Stark shift of 3-methylselenophene at 100 kV/cm

Treat 3-methylselenophene (SMILES Cc1cc[se]c1) as a rigid rotor with principal axes a, b and c, ignoring nuclear spin. Its calculated dipole (B3LYP/def2-SVPD) is 0.77 D along the a axis and 0.1 D along the b axis. With no angular momentum about the field, a state is a function of the field's direction n = (x, y, z) in the frame (a, b, c). In GHz, with its rounded rotational constants, a coupling of 0.5034 per D·kV/cm and L = −i n×∇ on the unit sphere,

H = 6.23 L_x² + 1.66 L_y² + 1.32 L_z² − 38.8x − 5y.

Bound its lowest eigenvalue E, and how well 100 kV/cm orients the dipole. All claims are about this model, not about experiment.

Bounds, including derived ones and any figure marked "at least", are rounded outwards (lower ones down, upper ones up), and the field term's minimum is rounded down. Gaps and percentages come from the printed bounds.

The field term alone gives E ≥ −39.1209. To use the kinetic energy, take Barta's bound E ≥ min Hψ/ψ with ψ = exp(k·n). The linear part of this local energy is (2.98k_x − 38.8)x + (7.55k_y − 5)y, when k_z = 0, and the rest is −6.23(n×k)_x² − 1.66(n×k)_y² − 1.32(n×k)_z². Cancelling the linear part, with k ≈ (13, 0.662, 0), proves E ≥ −285, worse than before. The better choice k = (3.15, 0.3, 0) has

Hψ/ψ ≈ −29.413x − 2.735y − 0.1188x² + 2.4948xy − 13.0977y² − 17.0321z².

Add 17.033(x² + y² + z² − 1), which is zero, and complete the squares:

16.91(x + 0.07375y − 0.8695)² + 3.843(y − 0.07361)² + 0.00095z² − 29.8408.

Done in exact fractions, this gives E ≥ −29.841.

From above, k = (3.6, 0.33, 0) has |⟨n⟩| = coth 2|k| − 1/(2|k|) = 0.8616920, with |k| = 3.615093, and energy (0.8616920/3.615093)(1.49·3.6² + 3.775·0.33² − 38.8·3.6 − 5·0.33). Hence E ≤ −28.986.

For a convergent ladder, keep the spherical harmonics up to J, and within the rest replace the field term by its minimum, about −39.1209. That lowers H and leaves only shell J + 1 coupled; higher shells lie above 1.32(J + 2)(J + 3) − 39.1209. At J = 0 the coupled levels solve E = −38.8²/[3(−36.14 − E)] − 5²/[3(−31.57 − E)], the rest of shell 1 lies at −31.23, and the bound is the least of all these.

J | lower | Ritz (upper) | gap/|E| | time
0 | −47 | 0 | 162% | 5 ms
1 | −43 | −21 | 76% | 6 ms
2 | −35.5 | −27.0 | 29% | 7 ms
3 | −30.0 | −28.6 | 4.8% | 7 ms
4 | −29.057 | −28.970 | 0.30% | 9 ms
5 | −29.0100 | −29.0055 | 0.016% | 10 ms
6 | −29.00811 | −29.00795 | 0.00055% | 10 ms
7 | −29.008057 | −29.008052 | 1.7×10⁻⁵% | 10 ms
8 | −29.008056 | −29.008055 | 3.4×10⁻⁶% | 20 ms

So the exponentials miss E by 2.9% from below and 0.076% from above, and the ladder passes them at J = 4 and J = 5. Second-order perturbation theory, −(38.8²/2.98 + 5²/7.55)/3 = −169, is too low by at least 130. Harmonic libration about the field, with quanta 10.16 and 11.65, gives half their sum less 39.1209, or −28.22, too high by at least 0.78. Taken alone, the dipole along a gives [−28.813, −28.812] and the dipole along b gives [−1.0154, −1.0153]; their sum is too low by at least 0.81.

E is concave in the field, and its slope against the relative field is −√(38.8² + 5²)⟨cos⟩, for the angle between dipole and field. At 99 and 101 kV/cm it is at least −28.67158 and −29.34481, against at most −29.00805 midway. So (−28.67158 + 29.00805)/0.01 ≤ √(38.8² + 5²)⟨cos⟩ ≤ (−29.00805 + 29.34481)/0.01, and for 3-methylselenophene ⟨cos⟩ lies in [0.86007, 0.86082]. The last Ritz state has ⟨n⟩ = (0.857, 0.078, 0), uncertified, for a dipole along (0.992, 0.128, 0). The next eigenvalue of this H, 2.98 above E without a field, lies in [−14.28169, −14.28168] by the last row's matrices, which is 14.7263 to 14.7264 above it.

Gaps and ratios use the printed bounds unless stated. Intermediate decimals and uncertified values are each rounded from full precision, but the libration estimate uses the printed ones. The comparisons with E use the table's best bounds, which are tighter than the worked exponentials'.